Order of two Bloch levels at Γ in a simple cubic lattice with space group P4₁32

A particle in the infinite continuum has H = −∇² + V, with

V = 0.3 C₁
C₁ = sin 2x sin y − sin 2x cos z + cyclic

Lengths are in units of a/2π and energies of (2πħ/a)²/2m, for a cube of side a. Reciprocal vectors G = (h, j, l) have integer entries, and |G|² = h² + j² + l².

At Bloch vector k = (0, 0, 0), sector A is even under (x, y, z) → (x + π/2, −z + π/2, y + 3π/2), and odd under (−x + π/2, z + 3π/2, y + π/2). Sector B is even under (−x + 3π/2, −z + 3π/2, −y + 3π/2), and odd under (x + π/2, −z + π/2, y + 3π/2). Bound their lowest levels, E_A and E_B, and Δ = E_B − E_A. “+ cyclic” adds the two images, under x → y → z → x, of all the terms before it in its sum.

Bounds are rounded outwards (lower ones down, upper ones up). Percentages, and bounds on Δ for this V, come from the printed numbers.

Term by term V ≥ −(0.3×6) = −1.8, and subdividing the cell proves V ≥ v = −1.28.

Sector A has symmetrized waves of kinetic energy 1, 2, 3, …, of which 15 are needed.

function | kinetic energy t | mean square
f₁ = sin y + cos z | 1 | 1
f₂ = cos x cos y − sin x sin z | 2 | 1/2
f₃ = cos 2x sin y − cos 2x cos z | 5 | 1/2
f₄ = sin x sin 2y + cos x sin 2z | 5 | 1/2
f₅ = cos x sin 2y cos z − sin x sin y sin 2z | 6 | 1/4
f₆ = sin 2x cos 2y + sin 2x cos 2z | 8 | 1/2
f₇ = sin 2x sin 2y sin z + sin 2x cos y sin 2z | 9 | 1/4
f₈ = cos x cos 2y sin 2z − sin x sin 2y cos 2z | 9 | 1/4
f₉ = sin 3y − cos 3z | 9 | 1
f₁₀ = cos x cos 3y + sin x sin 3z | 10 | 1/2
f₁₁ = cos 3y sin z + cos y sin 3z | 10 | 1/2
f₁₂ = cos 3x sin y sin z − sin 3x cos y cos z | 11 | 1/4
f₁₃ = cos x sin 3y sin z − sin x cos y cos 3z | 11 | 1/4
f₁₄ = sin 3x sin 2y − cos 3x sin 2z | 13 | 1/2
f₁₅ = cos 2x sin 3y + cos 2x cos 3z | 13 | 1/2

C₁f₁ = −(1/2) f₂ − f₅ − (1/2) f₆ + (1/2) f₁₀ − (1/2) f₁₁
Vf₁ = −0.15 f₂ − 0.3 f₅ − 0.15 f₆ + 0.15 f₁₀ − 0.15 f₁₁
C₁f₂ = −(1/4) f₁ − (1/4) f₃ − (1/4) f₄ + (1/2) f₇ − (1/2) f₈ − (1/4) f₉ + (1/2) f₁₂ + (1/2) f₁₃ + (1/4) f₁₄ − (1/4) f₁₅
Vf₂ = −0.075 f₁ − 0.075 f₃ − 0.075 f₄ + 0.15 f₇ − 0.15 f₈ − 0.075 f₉ + 0.15 f₁₂ + 0.15 f₁₃ + 0.075 f₁₄ − 0.075 f₁₅

So f₁ has energy θ = 1, and squared couplings (after normalization) w₂ = 0.15²/2 = 0.01125, w₅ = 0.3²/4 = 0.0225, w₆ = 0.15²/2 = 0.01125, w₁₀ = 0.15²/2 = 0.01125 and w₁₁ = 0.15²/2 = 0.01125. Orthogonal to f₁ and f₂, H ≥ t + v ≥ 3 − 1.28 = 1.72. So E = 0.977 is a lower bound if the Schur complement of H − E on f₁ and f₂ is nonnegative. Each other function lowers that by at most the product of its couplings over t + v − E, which leaves [[a, b], [b, c]], with
a = 0.023 − 0.0225/3.743 − 0.01125/5.743 − 0.0225/7.743 ≥ 0.0121
c = 0.5115 − 0.005625/2.743 − 0.016875/6.743 − 0.01125/8.743 − 0.005625/10.743 ≥ 0.5051
b = −0.075
As a > 0 and ac ≥ b², E_A ≥ 0.977. From above, f₁ + u f₂ has energy (1 − 0.15 u + u²)/(1 + 0.5 u²), and u = 0.15 gives E_A ≤ 0.989.

Sector B starts at t = 1, 2, 2, …, of which 16 are needed.

function | t | mean square
g₁ = sin y − cos z | 1 | 1
g₂ = cos x cos y + sin x sin z | 2 | 1/2
g₃ = cos y sin z | 2 | 1/4
g₄ = cos x sin y sin z − sin x cos y cos z | 3 | 1/4
g₅ = sin 2x | 4 | 1/2
g₆ = cos 2y cos z + sin y cos 2z | 5 | 1/2
g₇ = sin 2x sin y cos z | 6 | 1/8
g₈ = cos x sin 2y cos z + sin x sin y sin 2z | 6 | 1/4
g₉ = sin 2x cos 2y − sin 2x cos 2z | 8 | 1/2
g₁₀ = sin 2y sin 2z | 8 | 1/4
g₁₁ = sin 2x sin 2y sin z − sin 2x cos y sin 2z | 9 | 1/4
g₁₂ = sin 3y + cos 3z | 9 | 1
g₁₃ = cos x cos 3y − sin x sin 3z | 10 | 1/2
g₁₄ = cos 3y sin z − cos y sin 3z | 10 | 1/2
g₁₅ = cos x sin 3y sin z + sin x cos y cos 3z | 11 | 1/4
g₁₆ = sin 3y cos 2z − cos 2y cos 3z | 13 | 1/2

C₁g₁ = −(1/2) g₂ + g₃ + g₅ − 2 g₇ + g₈ − (1/2) g₉ − g₁₀ + (1/2) g₁₃ − (1/2) g₁₄
Vg₁ = −0.15 g₂ + 0.3 g₃ + 0.3 g₅ − 0.6 g₇ + 0.3 g₈ − 0.15 g₉ − 0.3 g₁₀ + 0.15 g₁₃ − 0.15 g₁₄
C₁g₃ = (1/4) g₁ − (1/2) g₄ − (1/4) g₆ + (1/2) g₁₁ + (1/4) g₁₂ − (1/2) g₁₅ − (1/4) g₁₆
Vg₃ = 0.075 g₁ − 0.15 g₄ − 0.075 g₆ + 0.15 g₁₁ + 0.075 g₁₂ − 0.15 g₁₅ − 0.075 g₁₆

Here θ = 1, and w₂ = 0.15²/2 = 0.01125, w₃ = 0.3²/4 = 0.0225, w₅ = 0.3²/2 = 0.045, w₇ = 0.6²/8 = 0.045, w₈ = 0.3²/4 = 0.0225, w₉ = 0.15²/2 = 0.01125, w₁₀ = 0.3²/4 = 0.0225, w₁₃ = 0.15²/2 = 0.01125 and w₁₄ = 0.15²/2 = 0.01125. Keeping g₁ and g₃, with E = 0.676 below 2 − 1.28:
a = 0.324 − 0.01125/0.044 − 0.045/2.044 − 0.0675/4.044 − 0.03375/6.044 − 0.0225/8.044 ≥ 0.0212
c = 0.331 − 0.005625/1.044 − 0.0028125/3.044 − 0.01125/7.044 − 0.005625/9.044 − 0.0028125/11.044 ≥ 0.3222
b = 0.075
As a > 0 and ac ≥ b², E_B ≥ 0.676. From above, g₁ + u g₃ has energy (1 + 0.15 u + 0.5 u²)/(1 + 0.25 u²), and u = −0.29 gives E_B ≤ 0.978.

So far −0.313 ≤ Δ ≤ 0.001, which leaves the order open. Now let P project on a sector's n functions of least kinetic energy, listed above or not. Ritz's upper bound ignores the rest. Schur's lower bound keeps the couplings to them, but lowers V to −1.28 among them. Aronszajn's lowers W = V + 1.28 ≥ 0 to WP(PWP)⁻¹PW, and also bounds the second level, which Temple's inequality needs.

sector | n | Ritz (upper) | Schur | Aronszajn | Temple | (upper − best lower)/splitting | time
A | 1 | 1.00 | 0.68 | 0.69 | −1.57 | 621% | 4 ms
A | 3 | 0.989 | 0.977 | 0.978 | 0.932 | 22% | 3 ms
A | 9 | 0.9845 | 0.9795 | 0.9795 | 0.9508 | 10% | 4 ms
A | 20 | 0.980316 | 0.980299 | 0.980299 | 0.980110 | 0.034% | 5 ms
A | 44 | 0.9803028 | 0.9803009 | 0.9803009 | 0.9802665 | 0.0038% | 8 ms
A | 98 | 0.98030108 | 0.98030106 | 0.98030106 | 0.98030103 | 4.0×10⁻⁵% | 20 ms
B | 1 | 1.00 | 0.61 | 0.64 | no bound | 721% | 4 ms
B | 3 | 0.968 | 0.914 | 0.916 | 0.703 | 104% | 4 ms
B | 8 | 0.952 | 0.924 | 0.925 | 0.821 | 54% | 4 ms
B | 20 | 0.93067 | 0.93034 | 0.93034 | 0.92738 | 0.66% | 6 ms
B | 44 | 0.930391 | 0.930378 | 0.930378 | 0.930174 | 0.026% | 9 ms
B | 102 | 0.93037958 | 0.93037956 | 0.93037956 | 0.93037923 | 4.0×10⁻⁵% | 23 ms

Hence −0.04992152 ≤ Δ ≤ −0.04992148, and B is lower. Among all the levels at this k (uncertified), E_A is shared by bands 5 to 7 and E_B is shared by bands 2 to 4.

First-order perturbation theory gives Δ = 0, missing the splitting. Second order gives 1 − 0.01125/1 − 0.0225/5 − 0.01125/7 − 0.0225/9 ≈ 0.9801429 for A, which is provably too low, by about 0.32% of |Δ|. For B it gives 1 − 0.03375/1 − 0.045/3 − 0.0675/5 − 0.03375/7 − 0.0225/9 ≈ 0.9304286, which is provably too high, by about 0.098% of |Δ|.

With λV in place of V, the two unrounded second-order sums predict Δ ≈ −0.04971 λ².

λ | predicted | certified Δ
−1 | −0.0497 | [−0.0500, −0.0499]
0.25 | −0.00311 | [−0.00311, −0.00310]
0.5 | −0.0124 | [−0.0125, −0.0124]
1 | −0.0497 | [−0.0500, −0.0499]
2 | −0.199 | [−0.201, −0.200]
4 | −0.795 | [−0.780, −0.779]